N-representability conditions along a potential curve: starting from two C–N π bonds and one lone pair of NiCN⁺

We compare three geometries.
A. NiCN⁺. It lies along z. Bond lengths in Å: C–N 1.17.
B. NiCN⁺, with its C–N bond stretched from 1.17 to 1.30 Å. It lies along z.
C. NiCN⁺, with its C–N bond stretched from 1.17 to 1.80 Å. It lies along z.

We keep 6 electrons in 5 localized RHF/def2-SVP orbitals, and freeze the other 34. Filled in the mean field: 1 = sp(N), 2 = πx(C–N), 3 = πy(C–N). Empty: 4 = πx*(C–N), 5 = πy*(C–N). At C, 1 = s(N).

H = Σ h_pq E_pq + ½ Σ (pq|rs)(E_pq E_rs − δ_qr E_ps), where E_pq = a_p†a_q + b_p†b_q, and a and b annihilate up and down electrons. Our bounds are for this finite model, defined by these rounded integrals, with h_pq = h_qp, (pq|rs) = (qp|rs) = (rs|pq) and all others zero. All energies are in millihartree. H leaves out the nuclear repulsion and the frozen electrons' energy, which change with the geometry, so only the gaps can be compared between geometries. Each integral is given at A/B/C.
h11 = −3343/−3340/−3475, h22 = −2972/−2830/−2602, h33 = −2972/−2830/−2602, h44 = −2696/−2653/−2470, h55 = −2696/−2653/−2470, h24 = 392/404/500, h35 = 392/404/500
(11|11) = 770/770/717, (11|22) = 466/453/465, (11|33) = 466/453/465, (11|44) = 513/501/445, (11|55) = 513/501/445, (22|22) = 512/483/431, (22|33) = 471/446/399, (22|44) = 521/500/442, (22|55) = 484/464/411, (33|33) = 512/483/431, (33|44) = 484/464/411, (33|55) = 521/500/442, (44|44) = 559/541/483, (44|55) = 515/499/445, (55|55) = 559/541/483
(12|12) = 36/42/68, (13|13) = 36/42/68, (14|14) = 60/63/62, (15|15) = 60/63/62, (23|23) = 20/19/16, (24|24) = 154/158/175, (25|25) = 15/15/14, (34|34) = 15/15/14, (35|35) = 154/158/175, (45|45) = 22/21/19
(11|24) = −174/−183/−205, (11|35) = −174/−183/−205, (22|24) = −32/−32/−57, (22|35) = −29/−29/−50, (33|24) = −29/−29/−50, (33|35) = −32/−32/−57, (44|24) = −38/−36/−8, (44|35) = −34/−33/−9, (55|24) = −34/−33/−9, (55|35) = −38/−36/−8
(12|14) = −44/−50/−64, (13|15) = −44/−50/−64, (23|25) = −2/−2/−4, (23|34) = −2/−2/−4, (23|45) = 19/18/16, (24|35) = 124/128/146, (25|34) = 15/15/14, (25|45) = −2/−2/0, (34|45) = −2/−2/0

We want one set of conditions that bounds the energy E of the lowest singlet well at all three geometries. Which are needed where? The variational 2-RDM (two-electron reduced density matrix) lower bound, or bootstrap, is a semidefinite program. Its unknowns are the one- and two-body moments (expectation values), and it minimizes ⟨H⟩ under conditions that the true state meets. The moments that it finds, the minimizer, need not be those of any state. They can be taken real, and averaged over spin rotations and the changes of orbitals' signs that leave H unchanged. We start with the sum rules ⟨N⟩ = 6, ⟨E_pq N⟩ = 6⟨E_pq⟩ and ⟨S²⟩ = 0, and with ⟨O†O⟩ ≥ 0 for every O that removes two electrons (the P condition), adds two (Q) or moves one (G). At each step we try further conditions, going on to larger ones, up to a limit, if none gains much. We shortlist them by their results, and from that list keep the cheapest that lowers the largest gap at least nine tenths as much as the best.

For orbital 1, say, n1 = E11, m1 = 2 − n1, S1 is its spin, and z1, s1 and d1 project on zero, single and double occupation. Numbers are computed in floating point unless they are called proved. Proved bounds are rounded outwards. Unproved energies and gains can be off by 1 in their last digit, as we round them so that they add up. Working uses the printed numbers, an expectation value given without working uses the unrounded moments, and a 0 may be a small number rounded.

The upper bounds come from trial states. Their main configurations are given as the number of electrons in each orbital, with their weights rounded down.
At A, the lowest singlet eigenvector is at −11438.929, with 22200 93.0%, 21111 2.4%, 20220 1.8%, 22002 1.8%, 20022 0.20%, 02220 0.19%.
At B, the lowest singlet eigenvector is at −11165.713, with 22200 90.5%, 21111 3.1%, 20220 2.6%, 22002 2.6%, 20022 0.41%, 02220 0.19%.
At C, the lowest singlet eigenvector is at −10950.906, with 22200 71.5%, 20220 8.6%, 22002 8.6%, 21111 7.2%, 20022 3.1%, 21210 0.16%.

Step 1. P, Q and G leave gaps of 3.446, 4.871 and 11.847.

We look at A. We show a few of the moments, rounded, in units of 10⁻⁴. We mostly pick ones that differ a lot from the trial state's, or that a test below depends on.
moment | meaning | trial state | minimizer
m1m2 | holes in sp(N) times holes in πx(C–N) | 4 | 89
m1m3 | holes in sp(N) times holes in πy(C–N) | 4 | 89
m1n4 | holes in sp(N) times electrons in πx*(C–N) | 90 | 194
m2n4 | holes in πx(C–N) times electrons in πx*(C–N) | 1079 | 1212
n4n5 | electrons in πx*(C–N) times electrons in πy*(C–N) | 337 | 518
E42² | a pair from πx(C–N) to πx*(C–N) | −2765 | −2912
E42E53 | electrons from πx(C–N) to πx*(C–N) and from πy(C–N) to πy*(C–N) | −2994 | −3242
Against the trial state, the minimizer changes the terms of H that move no electrons by +6.27. Among the others, it saves most on moving two electrons from πx(C–N) and πy(C–N) to πx*(C–N) and πy*(C–N) (−6.17), then a pair from πx(C–N) to πx*(C–N) (−2.26), then a pair from πy(C–N) to πy*(C–N) (−2.26).
With K = n4 + n5 electrons excited, ⟨K(K − 1)⟩/⟨K⟩ would be 1 for double excitations alone. It is 1.12 in the trial state and 1.31 in the minimizer, whose excitations come in larger bunches.

To find the numbered tests, we scan thousands of simple inequalities at the minimizer, and pick a few that it breaks, favouring short ones with a large estimated gain. For contrast, we sometimes add one that it meets.

Erdahl's T2 condition is ⟨O†O + OO†⟩ ≥ 0 for any sum O of products of a creator followed by two annihilators. The three-body terms cancel. T2′ extends T2 by letting each of its two squares add its own single annihilators, on any of the same orbitals, to O.
(1) This tests the amplitude for moving two electrons from πx(C–N) and πx*(C–N) to πy(C–N) and πy*(C–N) with the T2′ operators u = E52a4, v = E43a4 and w = m2a3, writing (u,v) for ⟨u†v + vu†⟩.
(u,u) = ⟨n4 − ½ m2n4 + ½ m2n5 − ½ n4n5 − 2 S2·S5⟩ = 784 − ½(1212) + ½(406) − ½(518) − 2(69) = −16, which is already impossible
(v,v) = ⟨n4 − d4 − 2 S3·S4⟩ = 784 − 256 − 2(69) = 390
(w,w) = ⟨m2 + 2 z2⟩ = 731 + 2(226) = 1183
(u,v) = ⟨E52E34⟩ = −60
(u,w) = ⟨½ E52E34⟩ = ½(−60) = −30
(v,w) = ⟨−½ m2n4⟩ = −½(1212) = −606
For O = 4u + 2v + w, (O,O) = 16(−16) + 4(390) + 1183 + 16(−60) + 8(−30) + 4(−606) = −1137, which is impossible. The trial state gives 1172.

We look at B.
moment | meaning | trial state | minimizer
n4 | electrons in πx*(C–N) | 987 | 1093
n5 | electrons in πy*(C–N) | 987 | 1093
m3n5 | holes in πy(C–N) times electrons in πy*(C–N) | 1557 | 1764
E42E53 | electrons from πx(C–N) to πx*(C–N) and from πy(C–N) to πy*(C–N) | −3282 | −3641
E52E34 | electrons from πx(C–N) to πy*(C–N) and from πx*(C–N) to πy(C–N) | −12 | −62
Against the trial state, the minimizer changes the terms of H that move no electrons by +8.02. Among the others, it saves most on moving two electrons from πx(C–N) and πy(C–N) to πx*(C–N) and πy*(C–N) (−8.95), then a pair from πx(C–N) to πx*(C–N) (−3.41), then a pair from πy(C–N) to πy*(C–N) (−3.41).

(2) This tests the amplitude for moving two electrons from πx(C–N) and πx*(C–N) to πy(C–N) and πy*(C–N) with the T2′ operators u = E43a5, v = E52a5 and w = m3a2.
(u,u) = ⟨n5 + ½ m3n4 − ½ m3n5 − ½ n4n5 − 2 S3·S4⟩ = 1093 + ½(519) − ½(1764) − ½(623) − 2(98) = −37, which is already impossible
(v,v) = ⟨n5 − d5 − 2 S2·S5⟩ = 1093 − 381 − 2(98) = 516
(w,w) = ⟨m3 + 2 z3⟩ = 1039 + 2(345) = 1729
(u,v) = ⟨E52E34⟩ = −62
(u,w) = ⟨½ E52E34⟩ = ½(−62) = −31
(v,w) = ⟨−½ m3n5⟩ = −½(1764) = −882
For O = 3u + 2v + w, (O,O) = 9(−37) + 4(516) + 1729 + 12(−62) + 6(−31) + 4(−882) = −998, which is impossible. The trial state gives 847.

We look at C.
moment | meaning | trial state | minimizer
m3n4 | holes in πy(C–N) times electrons in πx*(C–N) | 2015 | 1537
S2·S5 | spin correlation of πx(C–N) and πy*(C–N) | 55 | 259
S3·S4 | spin correlation of πy(C–N) and πx*(C–N) | 55 | 259
E52E43 | electrons from πx(C–N) to πy*(C–N) and from πy(C–N) to πx*(C–N) | −2302 | −160
E53E24 | electrons from πy(C–N) to πy*(C–N) and from πx*(C–N) to πx(C–N) | 1874 | 3178
Against the trial state, the minimizer changes the terms of H that move no electrons by +12.48. Among the others, it saves most on moving two electrons from πx(C–N) and πy(C–N) to πx*(C–N) and πy*(C–N) (−49.15).

(3) Let T = S1 + S4 + S5, the spin of s(N), πx*(C–N) and πy*(C–N), and X = s5 − s1 − s4. If just 5 is singly occupied, X = 1 and a spin is left over, so T² ≥ ¾. Otherwise X ≤ 0. So T² ≥ ¾X.
⟨T² − ¾X⟩ = ⟨(3/2) s1 + (3/2) s4 + 2 S1·S4 + 2 S1·S5 + 2 S4·S5⟩ = (3/2)(0) + (3/2)(685) + 2(0) + 2(0) + 2(−502) = 23.5, so it holds. The trial state gives 39.

(4) This tests the amplitude for moving two electrons from πy(C–N) and πx*(C–N) to πx(C–N) and πy*(C–N) with the T2 operators u = E34a2, v = E32a4 and w = E54a4.
(u,u) = ⟨m2 − ½ m2m3 − ½ m2n4 + ½ m3n4 − 2 S3·S4⟩ = −178, which is already impossible
(v,v) = ⟨m2 − ½ m2m3 − ½ m2n4 + ½ m3n4 − 2 S2·S3⟩ = 1355
(w,w) = ⟨½ n5 + d4 − ½ n4n5⟩ = 1993
(u,v) = ⟨−½ m2 + ¼ m2m3 + ¼ m2n4 − ¼ m3n4 + S2·S3 − S2·S4 + S3·S4⟩ = −147
(u,w) = ⟨−½ E23E54 − ½ E53E24⟩ = 82
(v,w) = ⟨½ E23E54⟩ = −1671
For O = 4u + 3v + 2w, (O,O) = 16(−178) + 9(1355) + 4(1993) + 24(−147) + 16(82) + 12(−1671) = −4949, which is impossible. The trial state gives 1785.

(5) The spin of πx*(C–N) can couple to πy(C–N) only while that holds one electron, and S3·S4 is −¾ in a singlet and ¼ in a triplet. So S3·S4 ≤ ¼ s3.
⟨¼ s3 − S3·S4⟩ = ¼(692) − 259 = −86, which is impossible. The trial state gives 131. Mixing in 86/217 ≈ 40% of the trial state would repair it, so alone it can close at most that much of the gap.

T1 is like T2, but for products of three annihilators. Braces limit O to some orbitals. Three sets in braces give the orbitals for each of O's three factors. Doublet or quartet limits O to that spin. We can ask that a few orbitals have a positive reduced density matrix, with only the electron numbers and spins that the other orbitals can complete. Its higher moments are new unknowns, shared with any other condition on those orbitals.
A condition's cost is its number of Lagrange multipliers: one for an equation or inequality, and r(r + 1)/2 for each spin block with r rows, which makes 1000 for P, Q and G. Its gain is the rise in the bound when we add it and solve again.
To search for good orbitals for a type of condition, we estimate the gains of many choices at one geometry, solve with up to three of the most promising, and list the best at that geometry. Other candidates may just take the orbitals of a numbered test. In all we solve with 23 conditions, and list 13.
condition | cost | gain at A | gain at B | gain at C | largest gap
(5) alone | 1 | 0.000 | 0.006 | 0.201 | 11.646
(2) with any coefficients | 6 | 0.097 | 0.154 | 0.394 | 11.453
(4) with any coefficients | 6 | 0.094 | 0.166 | 1.285 | 10.562
density matrix of {3,4} | 15 | 0.000 | 0.018 | 0.207 | 11.640
T2 on {3,5}†{4}{2,4} | 24 | 0.104 | 0.182 | 1.722 | 10.125
T1 on {2}{2,3}{2,4,5} | 31 | 0.070 | 0.112 | 2.809 | 9.038
quartet T2 on {2,3,5} | 45 | 0.037 | 0.124 | 1.563 | 10.284
T2′ on {3,4} | 81 | 0.000 | 0.018 | 0.207 | 11.640
(1) for every choice of orbitals | 120 | 0.161 | 0.269 | 0.392 | 11.455
(2) for every choice of orbitals | 120 | 0.138 | 0.207 | 0.347 | 11.500
T2′ on {2,4}†{3,5}{3,5} | 139 | 0.172 | 0.258 | 1.887 | 9.960
T2 on {4,5}†{2,3}{4,5} | 172 | 0.477 | 0.826 | 3.026 | 8.821
T2′ on {2,3,5}†{4,5}{4,5} | 216 | 0.681 | 1.133 | 1.914 | 9.933
We keep T1 on {2}{2,3}{2,4,5}, and the gaps become 3.376, 4.759 and 9.038.

Step 2. The largest gap is at C.
moment | meaning | trial state | minimizer
S2·S4 | spin correlation of πx(C–N) and πx*(C–N) | −75 | −243
S2·S5 | spin correlation of πx(C–N) and πy*(C–N) | 55 | 181
S3·S5 | spin correlation of πy(C–N) and πy*(C–N) | −75 | −245
E53 | an electron from πy(C–N) to πy*(C–N) | 227 | 67
E52E43 | electrons from πx(C–N) to πy*(C–N) and from πy(C–N) to πx*(C–N) | −2302 | −739

We solve with 21 conditions, and list 9.
condition | cost | gain at A | gain at B | gain at C | largest gap
quartet T2 on {3,4,5} | 45 | 0.115 | 0.245 | 0.237 | 8.801
quartet T1 | 55 | 0.000 | 0.000 | 0.000 | 9.038
T2′ on {3}†{3,4}{2,4,5} | 205 | 0.005 | 0.064 | 0.279 | 8.759
T1 on {2,3,4,5} | 220 | 0.159 | 0.326 | 0.865 | 8.173
density matrices of {2,3,4}, {2,4,5} and {3,4,5} | 273 | 0.536 | 0.675 | 0.444 | 8.594
T2′ on {2,3,4,5}†{5}{3,4,5} | 442 | 0.298 | 0.676 | 1.200 | 7.838
density matrix of {2,3,4,5} | 475 | 3.168 | 4.474 | 8.745 | 0.293
all of T1 | 875 | 0.871 | 1.226 | 1.025 | 8.013
T2′ on {2,3,4}†{2,5}{3,4,5} | 981 | 0.804 | 1.435 | 2.687 | 6.351
We keep the density matrix of {2,3,4,5}, and the gaps become 0.208, 0.285 and 0.293.

The non-parallelity error, the largest gap less the smallest, has gone from 8.401 to 0.085. For comparison, P, Q and G would leave 2.505, 3.533 and 8.013 with all of T1 at a cost of 875, or 0.847, 1.326 and 4.717 with all of T2′ at a cost of 10455.

For the conditions that we kept, the Lagrange multipliers write H as a constant plus terms with nonnegative expectation values (a sum-of-squares certificate, too long to print). Rounding them and the trial states, checking in exact arithmetic and rounding the result outwards proves −11439.138 ≤ E(A) ≤ −11438.929, −11165.999 ≤ E(B) ≤ −11165.713 and −10951.200 ≤ E(C) ≤ −10950.906.
Evaluating the certificate in the trial state shows where the remaining gap at C is, rounded so as to add up: 0.067 in Q and 0.226 in the density matrix of {2,3,4,5}. The other conditions have under 0.001 each.